Weighted clusters for the transverse-field Ising ferromagnet on a modulated ruby lattice, J = (−0.3, −1, −0.6, −1), h = 1.5

Spins 1/2 with Pauli matrices X, Y, Z sit on an infinite ruby lattice with a periodic pattern of couplings. Its 2D cell has six sites (A1 to A3, B1 to B3), and B2(0,−1) is B2 shifted by (0,−1) cells. Each cell's twelve bonds form four classes of equivalent bonds:
class 1, J₁ = −0.3: A1–A2, A1–A3, A2–A3 (making triangles)
class 2, J₂ = −1: A1–B1, A2–B2(0,−1), A3–B3(−1,0) (making dimers)
class 3, J₃ = −0.6: B1–B2, B1–B3, B2–B3 (making triangles)
class 4, J₄ = −1: A1–B3(0,−1), A2–B1(−1,0), A3–B2 (making dimers)
At these couplings classes 2 and 4 are also equivalent to each other, but only symmetries that keep each class are used.
H = Σ J ZᵢZⱼ − h Σ Xᵢ counts each bond once, with h = 1.5. Bound the ground-state energy per site, e.

Bounds are rounded outwards (lower ones down, upper ones up), and a tiny safety margin can shift even round values. Gaps and percentages come from the printed numbers.

Let z₁, z₂, z₃, z₄ be the means of ⟨ZZ⟩ over each class and x(A), x(B) those of ⟨X⟩ over each letter's sites. Then e = −0.15 z₁ − 0.5 z₂ − 0.3 z₃ − 0.5 z₄ − 0.75 x(A) − 0.75 x(B). A site's X term anticommutes with its half of its bonds, of norm 1.3 at an A site and 1.6 at a B site. Their squares add, so e ≥ −(1/2)√(1.5² + 1.3²) − (1/2)√(1.5² + 1.6²) ≥ −2.0891.

Any state bounds e from above. These repeat a unit along the given cell vectors, perhaps with commuting or disjoint gates on top, so that interval arithmetic can evaluate them on the infinite lattice.
optimized unit | repeated by | e ≤
six unentangled spins | (1,0) (0,1) | −1.8406
six spins with 12 commuting gates exp(−iθSᶻSᶻ), one a bond, in local axes | (1,0) (0,1) | −1.8515
two 12-site clusters | (2,−2) (1,1) | −1.8506
two 12-site clusters joined by eight 3-site gates | (2,−2) (1,1) | −1.8524

For Anderson's cluster bound, spread one cell's total couplings, −0.9 for z₁, −3 for z₂, −1.8 for z₃, −3 for z₄, −4.5 for x(A) and −4.5 for x(B), over the matching terms in a cluster, to make an operator W. Averaged over its symmetry copies, ⟨W⟩ = 6e in the ground state, so e ≥ λ/6 for its lowest eigenvalue λ. The weights can be tuned, and other terms added with weights that cancel over equivalent places, since neither changes that average. These are five of 37 clusters tried with tuned weights, each the best trade-off of bound and simplicity in its size range, except III, picked as a weaker contrast:
I, B1 with its four neighbours and one further site: B1, B2, B3, A1, A2(1,0), A3
II, B1 with its four neighbours and three further sites: B1, B2, B3, A1, A2(1,0), A3, A3(1,0), B2(1,−1)
III, a class-1 bond with its five neighbours and one further site: A1, A2, A3, B2(0,−1), B3(0,−1), B1(−1,0), B1, B2(−1,0)
IV, B1 with its four neighbours and six further sites: B1, B2, B3, A1, A2(1,0), A3, A3(1,0), A1(0,1), A2(0,1), A1(1,0), B2(1,−1)
V, a hexagon with six of its twelve neighbours: A1, B1, A2(1,0), B2(1,−1), A3(1,−1), B3(0,−1), A2, A3(1,0), A1(1,−1), B3, B2(0,−1), B1(1,−1)

The table has certified lower bounds on e, with the number of free weights in brackets. The gap is from a row's best bound to the best trial state's energy, relative to that energy's magnitude, 1.8524.
cluster | sites | bonds by class | equal weights | tuned weights | added pair terms | added three-site terms | gap | seconds
I | 6 | 1+1+3+2 | −1.9605 | −1.8849 (7) | −1.8809 (19) | −1.8802 (44) | 1.5% | 0.3
II | 8 | 2+3+3+2 | −1.9155 | −1.8693 (12) | −1.8669 (36) | −1.8666 (103) | 0.77% | 4
III | 8 | 3+2+2+2 | −1.9569 | −1.8771 (11) | −1.8749 (36) | −1.8738 (103) | 1.2% | 4
IV | 11 | 5+4+3+3 | −1.9199 | −1.8611 (20) | −1.8577 (96) | not run | 0.29% | 38
V | 12 | 3+6+3+3 | −1.9084 | −1.8619 (3) | −1.8605 (5) | not run | 0.44% | 10
On IV, tuned weights close 87% of the gap from −1.9199 and added pair terms 5.0%.

Number the sites of V from 1 to 12. Each row's terms share its weight evenly.
for | terms | equal weight | mean in a ground state of that W | tuned weight
z₁ | 1–7, 3–8, 5–9 | −0.9 | 0.516 | −0.9
z₂ | 1–2, 3–4, 5–6 | −1.5 | 0.729 | −2.8
z₂ | 7–11, 8–10, 9–12 | −1.5 | 0.505 | −0.2
z₃ | 2–10, 4–12, 6–11 | −1.8 | 0.628 | −1.8
z₄ | 1–6, 2–3, 4–5 | −3 | 0.782 | −3
x(A) | 1, 3, 5 | −2.25 | 0.516 | −3.9
x(A) | 7, 8, 9 | −2.25 | 0.802 | −0.6
x(B) | 2, 4, 6 | −2.25 | 0.480 | −3.6
x(B) | 10, 11, 12 | −2.25 | 0.718 | −0.9
Equal weights let x(A) be 0.516 on site 1 but 0.802 on the equivalent site 7. Tuning gives these two terms the weights −1.3 and −0.20, and both means become 0.619 in a mixture of the tuned W's lowest states. With these rounded weights, interval Cholesky factorization proves W ≥ −11.1714, so e ≥ −1.8619.

That optimum still tells apart operators that the lattice makes equivalent. Added terms equalize the set below, the best of up to four tried, using one of the two further free weights.
added terms | mean beforehand | weight
Y₁Y₂, Y₃Y₄, Y₅Y₆ | −0.110 | −0.3
Y₇Y₁₁, Y₈Y₁₀, Y₉Y₁₂ | −0.072 | 0.3
The nine earlier weights are now −0.9, −3.6, 0.6, −1.8, −3, −4.4, −0.1, −4, −0.5. With this rounding, W ≥ −11.1638, so e ≥ −1.8607, a gain of 0.0012. The table's −1.8605 comes from a separate certificate, with all five free weights tuned to seven decimals.

The best lower bound is the table's entry for IV with added pair terms, whose certificate isn't printed. So −1.8577 ≤ e ≤ −1.8524, which is 0.0118 to 0.0171 below the unentangled state's −1.8406. Quantum Monte Carlo on 864 sites at temperature 1/10 gives an uncertified −1.8534 ± 0.0005.
uncertified mean | optimum of cluster IV | best trial state | difference × coefficient in e
z₁ | 0.6250 | 0.6541 | −0.0044
z₂ | 0.6864 | 0.7084 | −0.0110
z₃ | 0.7000 | 0.7282 | −0.0085
z₄ | 0.6881 | 0.7084 | −0.0102
x(A) | 0.6114 | 0.5845 | 0.0202
x(B) | 0.5442 | 0.5188 | 0.0191
The last column adds up to 0.0052, which differs from cluster IV's gap of 0.0053 owing to rounding.

Retuning cluster IV, without added terms, at other values of h gives these bounds, beside some of its uncertified means:
h | e ≥ | x(A) | x(B)
0 | −1.4501 | 0.00 | 0.00
0.5 | −1.4938 | 0.19 | 0.16
1 | −1.6272 | 0.39 | 0.33
2 | −2.2163 | 0.84 | 0.79
2.5 | −2.6527 | 0.92 | 0.90
3.5 | −3.5987 | 0.97 | 0.96
Used as a trial state at another h, the original ground state has energy e + (−0.5 x(A) − 0.5 x(B))(h − 1.5), which can't be below that row's bound. Since e ≤ −1.8524, h = 2 gives 0.5 x(A) + 0.5 x(B) ≤ (−2.2163 + 1.8524)/(−0.5) ≤ 0.728 and h = 1 gives 0.5 x(A) + 0.5 x(B) ≥ (−1.6272 + 1.8524)/0.5 ≥ 0.450.